Bazley's bounds for two electrons on a 3-sphere

Two electrons on the surface of a 3-sphere in ℝ⁴ have H = −½(∇₁² + ∇₂²) + V, with V = 2/r along the chord r, for unit radius. For a radius of 2 bohr the energy is E/4 hartree. E is the lowest level of symmetry ¹D°, whose states are functions of r times (x₁y₂ − x₂y₁)(z₁ − z₂) + (x₁z₂ − x₂z₁)(y₁ − y₂).

Bounds are rounded outwards (lower ones down, upper ones up). Gaps come from the printed numbers.

Write the state as f(r) times the free state with orbital momenta 1 and 2. On f, H = 11/2 + K + V, and means ⟨…⟩ have the weight r⁶(4 − r²)^(3/2) on [0, 2]. Here Krᵏ = ¼k(k + 10) rᵏ − k(k + 5) rᵏ⁻², so Kr² = −14 + 6r² and Kr⁴ = −36r² + 14r⁴. ⟨Krᵏ⟩ = 0 and ⟨r⟩ = μ = (16384/3465)/π ≈ 1.505105 give ⟨r⁻¹⟩ = (11/24)μ, ⟨r²⟩ = 7/3, ⟨r³⟩ = (32/13)μ, ⟨r⁴⟩ = 6, ⟨r⁵⟩ = (256/39)μ, ⟨r⁶⟩ = 33/2, ⟨r⁷⟩ = (4096/221)μ, ⟨r⁸⟩ = 143/3 and ⟨r⁹⟩ = (229376/4199)μ.

K has eigenfunctions f₀ = 1, f₁ = 1 − (3/7)r² and f₂ = 1 − r² + (2/9)r⁴, at 0, 6 and 14, and ⟨f₁²⟩ = ⟨1 − (6/7)r² + (9/49)r⁴⟩ = 1 − 2 + 54/49 = 5/49 and ⟨f₂²⟩ = ⟨1 − 2r² + (13/9)r⁴ − (4/9)r⁶ + (4/81)r⁸⟩ = 1 − 14/3 + 26/3 − 22/3 + 572/243 = 5/243. If P projects on the first n, Schwarz's inequality gives Bazley's V ≥ P(PV⁻¹P)⁻¹P. K plus this smaller operator is an n × n matrix with all other levels untouched, so its levels are lower bounds. V⁻¹ = r/2 needs
⟨f₀|r|f₀⟩ = ⟨r⟩ = μ
⟨f₀|r|f₁⟩ = ⟨r − (3/7)r³⟩ = μ − (96/91)μ = −(5/91)μ
⟨f₁|r|f₁⟩ = ⟨r − (6/7)r³ + (9/49)r⁵⟩ = μ − (192/91)μ + (768/637)μ = (61/637)μ
⟨f₀|r|f₂⟩ = ⟨r − r³ + (2/9)r⁵⟩ = μ − (32/13)μ + (512/351)μ = −(1/351)μ
⟨f₁|r|f₂⟩ = ⟨r − (10/7)r³ + (41/63)r⁵ − (2/21)r⁷⟩ = μ − (320/91)μ + (10496/2457)μ − (8192/4641)μ = −(407/41769)μ
⟨f₂|r|f₂⟩ = ⟨r − 2r³ + (13/9)r⁵ − (4/9)r⁷ + (4/81)r⁹⟩ = μ − (64/13)μ + (256/27)μ − (16384/1989)μ + (917504/340119)μ = (6359/340119)μ.
Normalized, V⁻¹ ≈ [[0.7526, −0.1294, −0.01495], [−0.1294, 0.7062, −0.1600], [−0.01495, −0.1600, 0.6838]], which is inverted before rounding.
n = 1 gives the level 2/(μ) ≈ 1.329 < 6, so E − 11/2 ≥ 1.328.
For n = 2, inverting and adding K gives [[1.372, 0.251], [0.251, 7.462]], with lowest eigenvalue 4.417 − √(3.045² + 0.251²) ≈ 1.362 < 14, so E − 11/2 ≥ 1.361.
For n = 3, inverting and adding K gives [[1.378, 0.274, 0.094], [0.274, 7.550, 0.369], [0.094, 0.369, 15.551]], with lowest eigenvalue 1.365 < 24, so E − 11/2 ≥ 1.365.

From above, ⟨1/r − (3/7)r⟩ = (11/24)μ − (3/7)μ = (5/168)μ and ⟨1/r − (6/7)r + (9/49)r³⟩ = (11/24)μ − (6/7)μ + (288/637)μ = (815/15288)μ give the Ritz matrix [[1.380, 0.280], [0.280, 7.573]], with lowest eigenvalue 4.4765 − √(3.0965² + 0.280²) ≈ 1.367. Here are the bounds on E − 11/2, with gaps relative to V's shift of this level, about 1.37.
n | lower | upper | gap
1 | 1.328 | 1.380 | 3.8%
2 | 1.3616 | 1.3671 | 0.40%
4 | 1.36596 | 1.36633 | 0.027%
8 | 1.366285 | 1.366302 | 0.0012%
16 | 1.36630027 | 1.36630074 | 3.4×10⁻⁵%
32 | 1.366300713 | 1.366300724 | 8.0×10⁻⁷%
Even functions miss the cusp f′(0)/f(0) = 1/3. Altogether 6.866300713 ≤ E ≤ 6.866300724.